# A lower bound from sets of anticommuting Pauli strings: one O–H σ bond of propiolic acid

Propiolic acid (C₃H₂O₂, SMILES C#CC(=O)O, with its heavy atoms numbered from the left). Bond lengths in Å: O5–H7 0.97. We keep 2 electrons in 2 localized RHF/6-31G* orbitals, and freeze the other 34. Filled in the mean field: 1 = σ(O5–H7). Empty: 2 = σ*(O5–H7).

H = Σ h_pq E_pq + ½ Σ (pq|rs) (E_pq E_rs − δ_qr E_ps), where E_pq = a†_p↑ a_q↑ + a†_p↓ a_q↓. It is defined by these rounded integrals, in units of 10 millihartree, with h_pq = h_qp and (pq|rs) = (qp|rs) = (rs|pq). Any others are zero.
h11 = −187, h22 = −73, h12 = −10
(11|11) = 85, (11|22) = 71, (22|22) = 68
(12|12) = 18
(11|12) = 10, (22|12) = 1

Proved bounds are rounded outwards, and the gaps between them come from the printed numbers. Means, estimates and other approximate numbers below are rounded one at a time, so a list of them can miss its exact total in the last digit, and one that shows as zero may just be small. The bounds and gains that are used to compare choices come from unrounded coefficients, so a proof with rounded ones can differ from them. Choices that are combined are tuned again together, so their gains do not simply add.

The aim is to bound the lowest energy E with one up and one down electron from below, mainly by using which terms of H anticommute.

## Pauli strings

Give each spin orbital a qubit, and write a string as its 2 up qubits, a dot and its 2 down qubits. The Jordan–Wigner mapping turns an occupation into (1 − Z)/2, and a hop a†_p a_q + a†_q a_p into (XZ…ZX + YZ…ZY)/2, running from p to q. With fixed numbers of up and down electrons, exchanging X and Y in a half that has an even number of each, as all of ours do, leaves a string's mean unchanged, and so does exchanging the two halves, in a ground state that is even or odd under reversing all spins. So we may add up the coefficients of such equivalent strings, and later use whichever of them is convenient. Then E is the mean, in that ground state, of
−159.75 + 82.5 ZI·II − 23 IZ·II + 26.5 ZZ·II + 21.25 ZI·ZI + 35.5 ZI·IZ + 17 IZ·IZ − 9 XX·II − 10 XX·ZI − XX·IZ + 18 XX·XX

Each string P has P² = 1, so 1 ± P = (1 ± P)²/2 is a square. Bounding every string by itself gives E ≥ −159.75 − 243.75 = −403.5.

## A trial state

H is small enough to diagonalize numerically, so we use the ground state and its energy to choose a short trial state, allowing up to nine configurations and 36 determinants in all. For an upper bound, mix these configurations, where |20⟩ means a†_1↑ a†_1↓ acting on the vacuum, and so on:
φ1 = |20⟩
φ2 = |02⟩
The determinant |20⟩ has the energy −2·187 + 85 = −289. By the Slater–Condon rules, the lower triangle of ⟨φi|H + 289|φj⟩ is
φ1: 0
φ2: 18, 211
Take ψ = 10 φ1 − φ2. Then ⟨ψ|H + 289|ψ⟩ = −149 and ⟨ψ|ψ⟩ = 101, so E ≤ −289 − 149/101 ≤ −290.47.

## Using the numbers of electrons

A term c P wastes |c| + c ⟨P⟩, which we work out, like the later slacks and sums of squares, from unrounded means. In ψ, the strings with only Z waste about 78.6, and the others waste 34.4. But the numbers of electrons are fixed, so
M↑ = ZI·II + IZ·II
is zero. So we can add ½ (M B + B M) for any B, which is the product M B without the pairs of strings that anticommute. Each string in B adds its coefficient to all its products with a single Z, so it can reduce several of them at once. We can also subtract a product (1 ± P)(1 ± P′) of commuting strings, which is a square, and wastes little if one factor nearly vanishes in ψ. We let B have a constant, each single Z and each hop with a nonzero (pq|rr), and allow every product in which P and P′ are single Z, or are ZZ that share a Z. We expect good multiples to cancel the strings whose signs are wrong for ψ, and to leave large ones with the right sign, as the next step will need those. To find the multiples, we don't use ψ, but look ahead, and tune them for a high bound together with sets of anticommuting strings of any size, with a small penalty on the products. We keep those multiples throughout, though others may suit single strings or pairs better. With multiples that were tuned numerically, together with anticommuting sets, adding
M↑ (−19.75 II·ZI − 16 II·IZ + 1.25 II·XX)
and subtracting
1.5(1 + ZI·II)(1 + II·ZI) + (1 − IZ·II)(1 − II·IZ)
leaves the constant −162.25 and these strings.

| string | coefficient | mean in ψ |
| --- | --- | --- |
| ZI·II | 79.5 | −0.98 |
| IZ·II | −21 | 0.98 |
| ZZ·II | 26.5 | −1.00 |
| ZI·IZ | −0.25 | −1.00 |
| XX·II | −9 | 0.00 |
| XX·ZI | −8.75 | 0.00 |
| XX·IZ | 0.25 | 0.00 |
| XX·XX | 18 | −0.20 |

The products waste about 0.1. Now the strings with only Z waste about 2.5 and the others 32.4, and bounding each by itself gives E ≥ −162.25 − 163.25 = −325.5.

## Pairs of anticommuting strings

Two strings anticommute when the number of places at which they have different letters, neither of them I, is odd. If all the strings in A = Σ c P anticommute with each other, their cross terms cancel and A² = Σ c². So for any r ≥ √(Σ c²), r + A ≥ (r + A)²/2r ≥ 0, and the whole set costs r in place of Σ |c|. We take r to be that root, rounded up. A small term x that joins a large term z then adds only about x²/2z. So we expect a string whose mean is small to do best with a partner that is large and already has the right sign. A large string can be divided among several sets, and it is best divided in proportion to the sizes of its partners.

Searching numerically through the 15 inequivalent pairs for the best bound, and then dropping any that add little, gives these.

| set | r | slack in ψ |
| --- | --- | --- |
| 26.5 ZI·II − 9 XX·II | 27.99 | 2.01 |
| −21 IZ·II − 8.75 XX·ZI | 22.75 | 2.17 |
| 53 ZI·II + 18 XX·XX | 55.98 | 0.47 |

That leaves, outside any set,
26.5 ZZ·II − 0.25 ZI·IZ + 0.25 XX·IZ
whose sizes add up to 27, with a slack of about 0.75 in ψ.
Hence E ≥ −162.25 − 27.99 − 22.75 − 55.98 − 27 = −295.97.

## Larger sets

The same square shows that the means of anticommuting strings obey the uncertainty relation Σ ⟨P⟩² ≤ 1. The bound above, with its best shares, would be reached if each string had the mean −c/r of its set, or ±1 outside any set. A larger set can help only if those means break the relation. Repeat the numerical search, with sets of any size. Its result includes one larger set. The table has that one, and for comparison four random sets, cut to their three largest strings. The last column is what each would add alone to the pairs' bound (computed, not proved).

| source | strings | means that reach the bound | their sum of squares | the same sum in ψ | gain |
| --- | --- | --- | --- | --- | --- |
| the search | ZI·II, XX·ZI, XX·XX | −0.95, 0.38, −0.32 | 1.15 | 1.00 | 1.3 |
| random | IZ·II, XX·ZI, XX·XX | 0.92, 0.38, −0.32 | 1.10 | 1.00 | 1.0 |
| random | IZ·II, XX·IZ, XX·XX | 0.92, −1.00, −0.32 | 1.96 | 1.00 | 0.2 |
| random | ZI·IZ, XX·II, ZI·XX | 1.00, 0.32, 0.38 | 1.25 | 1.00 | 0.0 |
| random | ZI·IZ, XX·II, IZ·XX | 1.00, 0.32, −1.00 | 2.10 | 1.00 | 0.2 |

In full, that search gives these sets.

| set | r | slack in ψ |
| --- | --- | --- |
| 10.2 ZI·II − 2.9 XX·II | 10.61 | 0.61 |
| −21 IZ·II − 6.1 XX·II | 21.87 | 1.29 |
| 69.3 ZI·II − 8.75 XX·ZI + 18 XX·XX | 72.14 | 0.65 |

That leaves, outside any set,
26.5 ZZ·II − 0.25 ZI·IZ + 0.25 XX·IZ
whose sizes add up to 27, with a slack of about 0.75 in ψ.
Hence E ≥ −162.25 − 10.61 − 21.87 − 72.14 − 27 = −293.87.

## Result

So −293.87 ≤ E ≤ −290.47 is proved for this Hamiltonian. The window is 3.40 wide (about 34 millihartree). Diagonalizing in floating point gives E ≈ −290.53, which isn't part of the proof.

# The same method for one O–H σ bond of propiolic acid with its O5–H7 bond stretched to 1.50 Å

Propiolic acid (C₃H₂O₂, SMILES C#CC(=O)O, with its heavy atoms numbered from the left), with its O5–H7 bond stretched from 0.97 to 1.50 Å. We keep 2 electrons in 2 localized RHF/6-31G* orbitals, and freeze the other 34. Filled in the mean field: 1 = σ(O5–H7). Empty: 2 = σ*(O5–H7).

H = Σ h_pq E_pq + ½ Σ (pq|rs) (E_pq E_rs − δ_qr E_ps), where E_pq = a†_p↑ a_q↑ + a†_p↓ a_q↓. It is defined by these rounded integrals, in units of 10 millihartree, with h_pq = h_qp and (pq|rs) = (qp|rs) = (rs|pq). Any others are zero.
h11 = −132, h22 = −83, h12 = −10
(11|11) = 65, (11|22) = 56, (22|22) = 59
(12|12) = 18
(11|12) = 10, (22|12) = −2

The aim is to bound the lowest energy E with one up and one down electron from below, mainly by using which terms of H anticommute.

## Pauli strings

Give each spin orbital a qubit, and write a string as its 2 up qubits, a dot and its 2 down qubits. With fixed numbers of up and down electrons, exchanging X and Y in a half that has an even number of each, as all of ours do, leaves a string's mean unchanged, and so does exchanging the two halves, in a ground state that is even or odd under reversing all spins. So we may add up the coefficients of such equivalent strings, and later use whichever of them is convenient. Then E is the mean, in that ground state, of
−137 + 52.5 ZI·II + 6.5 IZ·II + 19 ZZ·II + 16.25 ZI·ZI + 28 ZI·IZ + 14.75 IZ·IZ − 12 XX·II − 10 XX·ZI + 2 XX·IZ + 18 XX·XX

Bounding every string by itself gives E ≥ −137 − 179 = −316.

## A trial state

H is small enough to diagonalize numerically, so we use the ground state and its energy to choose a short trial state, allowing up to nine configurations and 36 determinants in all. For an upper bound, mix these configurations, where |20⟩ means a†_1↑ a†_1↓ acting on the vacuum, and so on:
φ1 = |20⟩
φ2 = |02⟩
The determinant |20⟩ has the energy −2·132 + 65 = −199. By the Slater–Condon rules, the lower triangle of ⟨φi|H + 199|φj⟩ is
φ1: 0
φ2: 18, 92
Take ψ = 10 φ1 − 2 φ2. Then ⟨ψ|H + 199|ψ⟩ = −352 and ⟨ψ|ψ⟩ = 104, so E ≤ −199 − 352/104 ≤ −202.38.

## Using the numbers of electrons

A term c P wastes |c| + c ⟨P⟩, which we work out, like the later slacks and sums of squares, from unrounded means. In ψ, the strings with only Z waste about 78.5, and the others waste 35.1. But the numbers of electrons are fixed, so
M↑ = ZI·II + IZ·II
is zero. So we can add ½ (M B + B M) for any B, which is the product M B without the pairs of strings that anticommute. With multiples that were tuned numerically, together with anticommuting sets, adding
M↑ (−6.5 − 13.25 II·ZI − 14.75 II·IZ)
and subtracting
3(1 + ZI·II)(1 + II·ZI)
leaves the constant −140 and these strings.

| string | coefficient | mean in ψ |
| --- | --- | --- |
| ZI·II | 40 | −0.92 |
| ZZ·II | 19 | −1.00 |
| XX·II | −12 | 0.00 |
| XX·ZI | −10 | 0.00 |
| XX·IZ | 2 | 0.00 |
| XX·XX | 18 | −0.38 |

The product wastes about 0.5. Now the strings with only Z waste about 3.1 and the others 35.1, and bounding each by itself gives E ≥ −140 − 101 = −241.

## Pairs of anticommuting strings

Searching numerically through the eight inequivalent pairs for the best bound, and then dropping any that add little, gives these.

| set | r | slack in ψ |
| --- | --- | --- |
| 10.6 ZI·II − 10.1 XX·II | 14.65 | 4.87 |
| 10.5 ZI·II − 10 XX·ZI | 14.5 | 4.81 |
| −1.9 XX·II + 2 IZ·XX | 2.76 | 2.76 |
| 18.9 ZI·II + 18 XX·XX | 26.1 | 1.73 |

That leaves, outside any set,
19 ZZ·II
whose sizes add up to 19, with a slack of about 0.00 in ψ.
Hence E ≥ −140 − 14.65 − 14.5 − 2.76 − 26.1 − 19 = −217.01.

## Larger sets

Repeat the numerical search, with sets of any size. Its result includes two larger sets. The table has those. The last column is what each would add alone to the pairs' bound (computed, not proved).

| source | strings | means that reach the bound | their sum of squares | the same sum in ψ | gain |
| --- | --- | --- | --- | --- | --- |
| the search | ZI·II, XX·ZI, XX·XX | −0.72, 0.69, −0.69 | 1.48 | 1.00 | 4.8 |
| the search | ZI·II, XX·IZ, XX·XX | −0.72, −0.72, −0.69 | 1.52 | 1.00 | 1.4 |

In full, that search gives these sets.

| set | r | slack in ψ |
| --- | --- | --- |
| 14.3 ZI·II − 12 XX·II | 18.67 | 5.47 |
| 21.4 ZI·II − 10 XX·ZI + 15 XX·XX | 27.99 | 2.47 |
| 4.3 ZI·II + 2 XX·IZ + 3 XX·XX | 5.62 | 0.50 |

That leaves, outside any set,
19 ZZ·II
whose sizes add up to 19, with a slack of about 0.00 in ψ.
Hence E ≥ −140 − 18.67 − 27.99 − 5.62 − 19 = −211.28.

## Result

So −211.28 ≤ E ≤ −202.38 is proved for this Hamiltonian. The window is 8.90 wide (about 89 millihartree). Diagonalizing in floating point gives E ≈ −202.56, which isn't part of the proof.

# The same method for one O–H σ bond of propiolic acid with its O5–H7 bond stretched to 2.10 Å

Propiolic acid (C₃H₂O₂, SMILES C#CC(=O)O, with its heavy atoms numbered from the left), with its O5–H7 bond stretched from 0.97 to 2.10 Å. We keep 2 electrons in 2 localized RHF/6-31G* orbitals, and freeze the other 34. Filled in the mean field: 1 = σ(O5–H7). Empty: 2 = σ*(O5–H7).

H = Σ h_pq E_pq + ½ Σ (pq|rs) (E_pq E_rs − δ_qr E_ps), where E_pq = a†_p↑ a_q↑ + a†_p↓ a_q↓. It is defined by these rounded integrals, in units of 10 millihartree, with h_pq = h_qp and (pq|rs) = (qp|rs) = (rs|pq). Any others are zero.
h11 = −104, h22 = −79, h12 = −11
(11|11) = 54, (11|22) = 46, (22|22) = 53
(12|12) = 18
(11|12) = 11, (22|12) = −4

The aim is to bound the lowest energy E with one up and one down electron from below, mainly by using which terms of H anticommute.

## Pauli strings

Give each spin orbital a qubit, and write a string as its 2 up qubits, a dot and its 2 down qubits. With fixed numbers of up and down electrons, exchanging X and Y in a half that has an even number of each, as all of ours do, leaves a string's mean unchanged, and so does exchanging the two halves, in a ground state that is even or odd under reversing all spins. So we may add up the coefficients of such equivalent strings, and later use whichever of them is convenient. Then E is the mean, in that ground state, of
−119.25 + 40 ZI·II + 15.5 IZ·II + 14 ZZ·II + 13.5 ZI·ZI + 23 ZI·IZ + 13.25 IZ·IZ − 15 XX·II − 11 XX·ZI + 4 XX·IZ + 18 XX·XX

Bounding every string by itself gives E ≥ −119.25 − 167.25 = −286.5.

## A trial state

H is small enough to diagonalize numerically, so we use the ground state and its energy to choose a short trial state, allowing up to nine configurations and 36 determinants in all. For an upper bound, mix these configurations, where |20⟩ means a†_1↑ a†_1↓ acting on the vacuum, and so on:
φ1 = |20⟩
φ2 = |02⟩
φ3 = |↑↓⟩ − |↓↑⟩
The determinant |20⟩ has the energy −2·104 + 54 = −154. By the Slater–Condon rules, the lower triangle of ⟨φi|H + 154|φj⟩ is
φ1: 0
φ2: 18, 49
φ3: 0, −30, 70
Take ψ = 20 φ1 − 8 φ2 − 3 φ3. Then ⟨ψ|H + 154|ψ⟩ = −3434 and ⟨ψ|ψ⟩ = 482, so E ≤ −154 − 3434/482 ≤ −161.12.

## Using the numbers of electrons

A term c P wastes |c| + c ⟨P⟩, which we work out, like the later slacks and sums of squares, from unrounded means. In ψ, the strings with only Z waste about 91.6, and the others waste 33.7. But the numbers of electrons are fixed, so
M↑ = ZI·II + IZ·II
is zero. So we can add ½ (M B + B M) for any B, which is the product M B without the pairs of strings that anticommute. With multiples that were tuned numerically, together with anticommuting sets, adding
M↑ (−15.5 − 9.75 II·ZI − 13.25 II·IZ)
and subtracting
3.5(1 + ZI·II)(1 + II·ZI)
leaves the constant −122.75 and these strings.

| string | coefficient | mean in ψ |
| --- | --- | --- |
| ZI·II | 17.5 | −0.70 |
| ZZ·II | 14 | −1.00 |
| ZI·ZI | 0.25 | 0.93 |
| XX·II | −15 | −0.15 |
| XX·ZI | −11 | 0.35 |
| XX·IZ | 4 | −0.35 |
| XX·XX | 18 | −0.63 |

The product wastes about 1.9. Now the strings with only Z waste about 5.8 and the others 33.7, and bounding each by itself gives E ≥ −122.75 − 79.75 = −202.5.

## Pairs of anticommuting strings

Searching numerically through the eleven inequivalent pairs for the best bound, and then dropping any that add little, gives these.

| set | r | slack in ψ |
| --- | --- | --- |
| 17.5 ZI·II − 15 XX·II | 23.05 | 13.09 |
| −11 XX·ZI + 13.2 XX·XX | 17.19 | 5.09 |
| 4 XX·IZ + 4.8 XX·XX | 6.25 | 1.85 |

That leaves, outside any set,
14 ZZ·II + 0.25 ZI·ZI
whose sizes add up to 14.25, with a slack of about 0.48 in ψ.
Hence E ≥ −122.75 − 23.05 − 17.19 − 6.25 − 14.25 = −183.49.

## Larger sets

Repeat the numerical search, with sets of any size. Its result includes two larger sets. The table has those, and for comparison two random sets, cut to their three largest strings. The last column is what each would add alone to the pairs' bound (computed, not proved).

| source | strings | means that reach the bound | their sum of squares | the same sum in ψ | gain |
| --- | --- | --- | --- | --- | --- |
| the search | ZI·II, XX·ZI, XX·XX | −0.76, 0.64, −0.77 | 1.58 | 1.00 | 3.6 |
| the search | ZI·ZI, XX·II, IZ·XX | −1.00, 0.65, −0.64 | 1.83 | 1.00 | 0.1 |
| random | ZI·II, XX·IZ, XX·XX | −0.76, −0.64, −0.77 | 1.58 | 1.00 | 2.0 |
| random | ZI·ZI, XX·II, ZI·XX | −1.00, 0.65, 0.64 | 1.83 | 1.00 | 0.1 |

In full, that search gives these sets.

| set | r | slack in ψ |
| --- | --- | --- |
| 4.9 ZI·II − 8.3 XX·II | 9.64 | 7.46 |
| 0.25 ZI·ZI − 6.7 XX·II + 4 IZ·XX | 7.81 | 7.65 |
| 12.6 ZI·II − 11 XX·ZI + 18 XX·XX | 24.58 | 0.68 |

That leaves, outside any set,
14 ZZ·II
whose sizes add up to 14, with a slack of about 0.00 in ψ.
Hence E ≥ −122.75 − 9.64 − 7.81 − 24.58 − 14 = −178.78.

## Result

So −178.78 ≤ E ≤ −161.12 is proved for this Hamiltonian. The window is 17.66 wide (about 177 millihartree). Diagonalizing in floating point gives E ≈ −161.13, which isn't part of the proof.

# The same method for 4 electrons in 4 orbitals of the ethylenechloronium ion with its C2–H7 bond stretched to 1.25 Å

The ethylenechloronium ion (C₂H₄Cl⁺, SMILES C1C[Cl+]1, with its heavy atoms numbered from the left), with its C2–H7 bond stretched from 1.09 to 1.25 Å. Bond lengths in Å: C2–Cl 1.80. We keep 4 electrons in 4 localized RHF/6-31G* orbitals, and freeze the other 28. Filled in the mean field: 1 = σ(C2–H7), 2 = p(Cl). Empty: 3 = σ*(C2–Cl), 4 = σ*(C2–H7). Only the repulsion integrals that round to at least 30 millihartree in size are kept, and the mean field of the others is included in h.

H = Σ h_pq E_pq + ½ Σ (pq|rs) (E_pq E_rs − δ_qr E_ps), where E_pq = a†_p↑ a_q↑ + a†_p↓ a_q↓. It is defined by these rounded integrals, in units of 10 millihartree, with h_pq = h_qp and (pq|rs) = (qp|rs) = (rs|pq). Any others are zero.
h11 = −209, h22 = −184, h33 = −156, h44 = −135, h12 = −5, h14 = −9, h23 = −9, h34 = −3
(11|11) = 66, (11|22) = 27, (11|33) = 43, (11|44) = 61, (22|22) = 49, (22|33) = 40, (22|44) = 26, (33|33) = 53, (33|44) = 41, (44|44) = 62
(13|13) = 3, (14|14) = 16, (23|23) = 5
(11|23) = 6, (22|14) = 4, (22|23) = −4, (33|14) = 11, (33|23) = 4, (44|23) = 6
(14|23) = 3

The aim is to bound the lowest energy E with two up and two down electrons from below, mainly by using which terms of H anticommute.

## Pauli strings

Give each spin orbital a qubit, and write a string as its 4 up qubits, a dot and its 4 down qubits. With fixed numbers of up and down electrons, exchanging X and Y in a half that has an even number of each, as all of ours do, leaves a string's mean unchanged, and so does exchanging the two halves, in a ground state that is even or odd under reversing all spins. So we may add up the coefficients of such equivalent strings, and later use whichever of them is convenient. Then E is the mean, in that ground state, of
−400.5 + 54.5 ZIII·IIII + 69 IZII·IIII + 9.5 IIZI·IIII − 16 IIIZ·IIII + 13.5 ZZII·IIII + 20 ZIZI·IIII + 22.5 ZIIZ·IIII + 16.5 ZIII·ZIII + 13.5 ZIII·IZII + 21.5 ZIII·IIZI + 30.5 ZIII·IIIZ + 17.5 IZZI·IIII + 13 IZIZ·IIII + 12.25 IZII·IZII + 20 IZII·IIZI + 13 IZII·IIIZ + 20.5 IIZZ·IIII + 13.25 IIZI·IIZI + 20.5 IIZI·IIIZ + 15.5 IIIZ·IIIZ − 10 XXII·IIII − 11 XZIX·IIII − 4 XIZX·IIII + 12 XZZX·IIII − 4 XZZX·IZII − 11 XZZX·IIZI + 6 IXXI·IIII − 6 ZXXI·IIII − 6 IXXZ·IIII − 6 IXXI·ZIII + 4 IXXI·IZII − 4 IXXI·IIZI − 6 IXXI·IIIZ − 6 IIXX·IIII − 3 XXXX·IIII − 3 XYYX·IIII + 3 XZXI·XZXI + 16 XZZX·XZZX + 6 XZZX·IXXI + 5 IXXI·IXXI

Bounding every string by itself gives E ≥ −400.5 − 564.5 = −965.

## A trial state

H is small enough to diagonalize numerically, so we use the ground state and its energy to choose a short trial state, allowing up to nine configurations and 36 determinants in all. For an upper bound, mix these configurations, where |2200⟩ means a†_1↑ a†_1↓ a†_2↑ a†_2↓ acting on the vacuum, and so on:
φ1 = |2200⟩
φ2 = |0202⟩
φ3 = |2020⟩
φ4 = |↑↑↓↓⟩ − |↑↓↑↓⟩ − |↓↑↓↑⟩ + |↓↓↑↑⟩
The determinant |2200⟩ has the energy −2·209 − 2·184 + 66 + 49 + 4·27 = −563. By the Slater–Condon rules, the lower triangle of ⟨φi|H + 563|φj⟩ is
φ1: 0
φ2: 16, 140
φ3: 5, 0, 118
φ4: 12, 12, 12, 546
Take ψ = 50 φ1 − 6 φ2 − 2 φ3 − φ4. Then ⟨ψ|H + 563|ψ⟩ = −5550 and ⟨ψ|ψ⟩ = 2544, so E ≤ −563 − 5550/2544 ≤ −565.18.

## Using the numbers of electrons

A term c P wastes |c| + c ⟨P⟩, which we work out, like the later slacks and sums of squares, from unrounded means. In ψ, the strings with only Z waste about 272.3, and the others waste 127.5. But the numbers of electrons are fixed, so
M↑ = ZIII·IIII + IZII·IIII + IIZI·IIII + IIIZ·IIII
is zero. So we can add ½ (M B + B M) for any B, which is the product M B without the pairs of strings that anticommute. With multiples that were tuned numerically, together with anticommuting sets, adding
M↑ (−16.75 − 9 ZIII·IIII − 3.5 IZII·IIII − 11 IIZI·IIII − 9.5 IIIZ·IIII − 11.25 IIII·ZIII − 6.75 IIII·IZII − 10.25 IIII·IIZI − 15.25 IIII·IIIZ + 4 XZZX·IIII + 6 IXXI·IIII + 4 IIII·IXXI)
and subtracting
(1 + ZIII·IIII)(1 + IZII·IIII) + 1.25(1 + ZIII·IIII)(1 + IIII·ZIII) + 5.5(1 + IZII·IIII)(1 + IIII·IZII) + 9(1 + IZII·IIII)(1 − IIII·IIIZ) + 0.25(1 − IIIZ·IIII)(1 − IIII·IIIZ) + 4(1 + ZIIZ·IIII)(1 + ZIII·ZIII) + 3(1 + IZZI·IIII)(1 + IZII·IIZI)
leaves the constant −457.5 and these strings.

| string | coefficient | mean in ψ |
| --- | --- | --- |
| ZIII·IIII | 34.25 | −0.97 |
| IZII·IIII | 31.25 | −1.00 |
| IIZI·IIII | −7.25 | 1.00 |
| IIIZ·IIII | −23.25 | 0.97 |
| ZIII·IZII | −4.5 | 0.97 |
| IIZI·IIIZ | −5 | 0.97 |
| XXII·IIII | −10 | 0.00 |
| XZIX·IIII | −7 | 0.00 |
| XZZX·IIII | 12 | 0.00 |
| XZZX·IZII | −4 | 0.00 |
| XZZX·IIZI | −11 | 0.00 |
| IXXI·IIII | 6 | 0.00 |
| IXXI·ZIII | −2 | 0.00 |
| IXXI·IZII | 8 | 0.00 |
| IXXI·IIIZ | −2 | 0.00 |
| IIXX·IIII | −6 | 0.00 |
| XXXX·IIII | −3 | 0.03 |
| XYYX·IIII | −3 | 0.03 |
| XZXI·XZXI | 3 | 0.00 |
| XZZX·XZZX | 16 | −0.23 |
| XZZX·IXXI | 6 | −0.03 |
| IXXI·IXXI | 5 | −0.08 |

The products waste about 0.1. Now the strings with only Z waste about 2.2 and the others 99.5, and bounding each by itself gives E ≥ −457.5 − 209.5 = −667.

## Pairs of anticommuting strings

Searching numerically through the 141 inequivalent pairs for the best bound, and then dropping any that add little, gives these.

| set | r | slack in ψ |
| --- | --- | --- |
| 9.8 ZIII·IIII − 10 XXII·IIII | 14.01 | 4.50 |
| 6.9 ZIII·IIII − 7 XZIX·IIII | 9.83 | 3.14 |
| 11.75 ZIII·IIII + 12 XZZX·IIII | 16.8 | 5.40 |
| −3.6 IIIZ·IIII − 4 XZZX·IZII | 5.39 | 1.90 |
| 5.8 ZIII·IIII − 5.9 XZZX·IIZI | 8.28 | 2.65 |
| 6.9 IZII·IIII + 6 IYYI·IIII | 9.15 | 2.28 |
| 9.35 IZII·IIII + 8 IYYI·IZII | 12.31 | 3.00 |
| 2.3 IZII·IIII − 2 IYYI·IIIZ | 3.05 | 0.76 |
| −7.25 IIZI·IIII − 6 IIYY·IIII | 9.42 | 2.20 |
| −5 IIZI·IIIZ − 5.1 IIZI·XZZX | 7.15 | 2.32 |
| −2.7 IIIZ·IIII − 3 XXXX·IIII | 4.04 | 1.32 |
| −2.7 IIIZ·IIII − 3 XYYX·IIII | 4.04 | 1.32 |
| −4.5 ZIII·IZII + 3 XZXI·YZYI | 5.41 | 1.06 |
| −14.25 IIIZ·IIII + 16 XZZX·XZZX | 21.43 | 3.86 |
| 6.9 IZII·IIII + 6 IYYI·XZZX | 9.15 | 2.08 |
| 5.8 IZII·IIII + 5 IYYI·IXXI | 7.66 | 1.50 |

That leaves, outside any set,
−2 IXXI·ZIII
whose sizes add up to 2, with a slack of about 2.00 in ψ.
Hence E ≥ −457.5 − 14.01 − 9.83 − 16.8 − 5.39 − 8.28 − 9.15 − 12.31 − 3.05 − 9.42 − 7.15 − 4.04 − 4.04 − 5.41 − 21.43 − 9.15 − 7.66 − 2 = −606.62.

## Larger sets

Repeat the numerical search, with sets of any size. Its result includes twelve larger sets. The table has the three with the largest r, and for comparison four random sets, cut to their three largest strings. The last column is what each would add alone to the pairs' bound (computed, not proved).

| source | strings | means that reach the bound | their sum of squares | the same sum in ψ | gain |
| --- | --- | --- | --- | --- | --- |
| the search | ZIII·IIII, XXII·IIII, XZZX·IIII, XZXI·XZXI | −0.70, 0.71, −0.71, −0.55 | 1.82 | 0.94 | 5.1 |
| the search | ZIII·IIII, XXII·IIII, XZXI·XZXI, XZZX·YZZY | −0.70, 0.71, −0.55, −0.75 | 1.86 | 1.00 | 4.4 |
| the search | IZII·IIII, XXII·IIII, IYYI·IIII | −0.76, 0.71, −0.65 | 1.51 | 0.99 | 2.7 |
| random | IZII·IIII, XXII·IIII, XYYX·IIII | −0.76, 0.71, 0.75 | 1.64 | 0.99 | 1.6 |
| random | IIIZ·IIII, IIXX·IIII, XZZX·IXXI | 0.67, 0.64, −0.65 | 1.28 | 0.94 | 0.3 |
| random | XXII·IIII, XZIX·IIII, IYYI·XZZX | 0.71, 0.71, −0.65 | 1.45 | 0.00 | 1.1 |
| random | IZII·IXXI, YZYI·XZXI, IYYI·YZZY | −0.65, −0.55, −0.65 | 1.16 | 0.00 | 0.1 |

In full, that search gives these sets.

| set | r | slack in ψ |
| --- | --- | --- |
| 12.85 IZII·IIII − 1.8 XXII·IIII + 6 IYYI·IIII | 14.3 | 1.51 |
| −6 IIIZ·IIII − 3.6 XZIX·IIII − 1.2 IIYY·IIII − 3 XYYX·IIII | 7.71 | 1.79 |
| 15.45 ZIII·IIII − 2.5 XXII·IIII + 12 XZZX·IIII + XZXI·XZXI | 19.75 | 4.76 |
| 5.7 ZIII·IIII − 3.4 XZIX·IIII − 3 XXXX·IIII + 0.4 YZYI·XZXI | 7.3 | 1.67 |
| −7.5 IIIZ·IIII − 1.6 IIXX·IIII + 5.8 XZZX·XZZX | 9.62 | 0.99 |
| 13.1 ZIII·IIII − 2.1 XXII·IIII + 0.9 XZXI·XZXI + 10.2 XZZX·YZZY | 16.76 | 1.66 |
| −9.75 IIIZ·IIII − 7 XZZX·IIZI − 2 IIXX·IIII + 3.2 XZZX·IXXI | 12.59 | 3.03 |
| 5.3 IZII·IIII − 0.8 XXII·IIII − 2 IYYI·ZIII + 1.4 IYYI·XZZX | 5.89 | 0.57 |
| 5.3 IZII·IIII − 0.8 XXII·IIII − 2 IYYI·IIIZ + 1.4 IYYI·XZZX | 5.89 | 0.57 |
| −5 IIZI·IIIZ + 2.5 IXXI·IZII − 1.2 IIYY·IIII − 4 IIZI·XZZX + 0.4 XZXI·YZYI + 1.6 IXXI·IXXI | 7.18 | 2.22 |
| 7.8 IZII·IIII − 1.1 XXII·IIII + 3.1 IYYI·IZII + 1.9 IYYI·IXXI | 8.68 | 0.77 |
| −4.5 ZIII·IZII − 0.9 XXII·IIII − 4 XZZX·IZII + 2.4 IZII·IXXI + 0.3 XZXI·XZXI + 1.5 IYYI·IXXI | 6.73 | 2.26 |

That leaves, outside any set,
−7.25 IIZI·IIII
whose sizes add up to 7.25, with a slack of about 0.03 in ψ.
Hence E ≥ −457.5 − 14.3 − 7.71 − 19.75 − 7.3 − 9.62 − 16.76 − 12.59 − 5.89 − 5.89 − 7.18 − 8.68 − 6.73 − 7.25 = −587.15.

## Result

So −587.15 ≤ E ≤ −565.18 is proved for this Hamiltonian. The window is 21.97 wide (about 220 millihartree). Diagonalizing in floating point gives E ≈ −565.37, which isn't part of the proof.